Bose–Bose mixture on the chain at filling 1/2 + 1/2

Each site of the infinite chain holds any number of bosons a and b, with n = n_a + n_b. A site has 2 neighbours.
H = −Σ_⟨ij⟩ K_ij + Σ u_i, with K_ij = a_i†a_j + b_i†b_j + h.c. and u = 10n_a(n_a − 1) + 10n_b(n_b − 1) + 10n_a n_b.
Bound e, the lowest energy per site at mean density ⟨n_a⟩ = 1/2 and ⟨n_b⟩ = 1/2.

Bounds and percentage ranges are rounded outwards (lower ends down, upper ends up). Gaps and other percentages come from the printed numbers.

Anderson's bound writes H as a sum of overlapping cluster Hamiltonians h, each at least its lowest level. A chemical potential handles the density: replacing u by v = u − n shifts e by −1. Each h conserves N = Σ n, so small N can be diagonalized (levels at or near the minimum are rounded down, to certified floors). For the tail of large N, h is bounded by a sum of one-site floors, since ±K_ij ≤ n_i + n_j, and minimizing over the composition gives u ≥ (15/2)n² − 10n.
A bond has h = −K₁₂ + ½(v₁ + v₂). On |a, b⟩, |ab, 0⟩ (symmetrized) it is [−1, −2; −2, 4]. For N = 0…2 the lowest levels, with their (N_a, N_b), are 0, −1.5 (1, 0), −1.7016 (1, 1). For whole n the floor is 3.75n² − 6.5n ≥ 5n − 8 on each end, so h ≥ 5N − 16, which is at least −1 from N = 3 on. So e ≥ 1 − 1.7016 ≥ −0.702.

For the star of bonds around a site, let h be 0.79u − 3.65n at the centre, plus the mean of 0.21u − 0.42n − K over its 2 neighbours. For N = 0…6 the lowest levels, with their (N_a, N_b), are 0, −3.79 (1, 0), −4.295 (1, 1), −4.4799 (2, 1), −3.861 (2, 2), −2.845 (3, 2), −0.703 (3, 3). For whole n the floor is 5.925n² − 12.55n ≥ 3n − 9.625 on the centre and 0.7875n² − 1.76n ≥ 3n − 7.1925 on each of 2 tips, so h ≥ 3N − 24.01, which is at least −3.01 from N = 7 on. The stars add up to H with u replaced by u − 4.07n, so e ≥ 4.07 − 4.4799 ≥ −0.410.

Trial states bound e from above. The best Gutzwiller product of one-site states that was found has n = 1. On-site energy 0 and hopping 0 give e ≤ 0.000. Products of clusters of 2 sites, holding 1/2 of the bonds, give −0.192. A pair gas starts from n = 1 everywhere, each boson in the same superposition, with energy 0. Exciting a bond to the normalized first-order correction to its two sites costs Δ = 12, with matrix element τ = 0.6√10. Let ψ be the square root of a distribution that excites disjoint bonds with weight y² each, y = 0.15. As ψ ≥ 0 and no off-diagonal element of H is positive, other hops can be dropped, and a bond that is excited with probability w adds at most w(Δ − 2τ/y). The monomer–dimer recursion gives w ≥ 0.02108. With 1 bond per site that adds at most −0.280, so e ≤ −0.280. Matrix-product states of bond dimension 2, 4, 8 and 12 give −0.155, −0.313, −0.320 and −0.320.

In the table, a cluster's bonds first have equal weights within a class, each with its share of its ends. Then each u, n_a, n_b and bond gets its own weight. The chemical potential is optimized for every entry. Sectors up to the listed N are certified one by one, on symmetric states, which hold the lowest level by Perron–Frobenius. An asterisk means that the tail's floor is reached, so a higher N could do better. Gaps from the reweighted bounds to −0.320 are relative to T = 0.634, the size of the hopping energy in the matrix-product state.
clusters | sites | N ≤ | states in the largest sector | e ≥ (equal) | e ≥ (reweighted) | gap | seconds
bonds | 2 | 18 | 50 | −0.702 | −0.702 | 60% | 0.6
stars | 3 | 6 | 52 | −0.445 | −0.410 | 14% | 0.3
4 consecutive sites | 4 | 12 | 3536 | −0.420 | −0.363 | 6.8% | 8
5 consecutive sites | 5 | 11 | 13260 | −0.386 | −0.342* | 3.5% | 20

For the 5 consecutive sites, leaving the weights of n, of u or of the bonds unoptimized gives −0.361, −0.375 or −0.366. With all weights free, also making equivalent sites agree on every P(n) up to n = 4 gives −0.338. Thus −0.338 ≤ e ≤ −0.320, and the Gutzwiller bound is too high by 50% to 54% of T.

With the hopping scaled by s, using reweighted stars:
s | e ≥ | Gutzwiller e ≤
1/4 | −0.024 (limited by the tail) | 0.000
1/2 | −0.098 | 0.000
3/4 | −0.227 | 0.000
5/4 | −0.643 | −0.036
3/2 | −0.919 | −0.177
2 | −1.570 | −0.644
As e is concave in s, the true hopping energy at s = 1 is at least (−0.919 + 0.32)/0.5 = −1.198 and at most (−0.32 + 0.098)/0.5 = −0.444.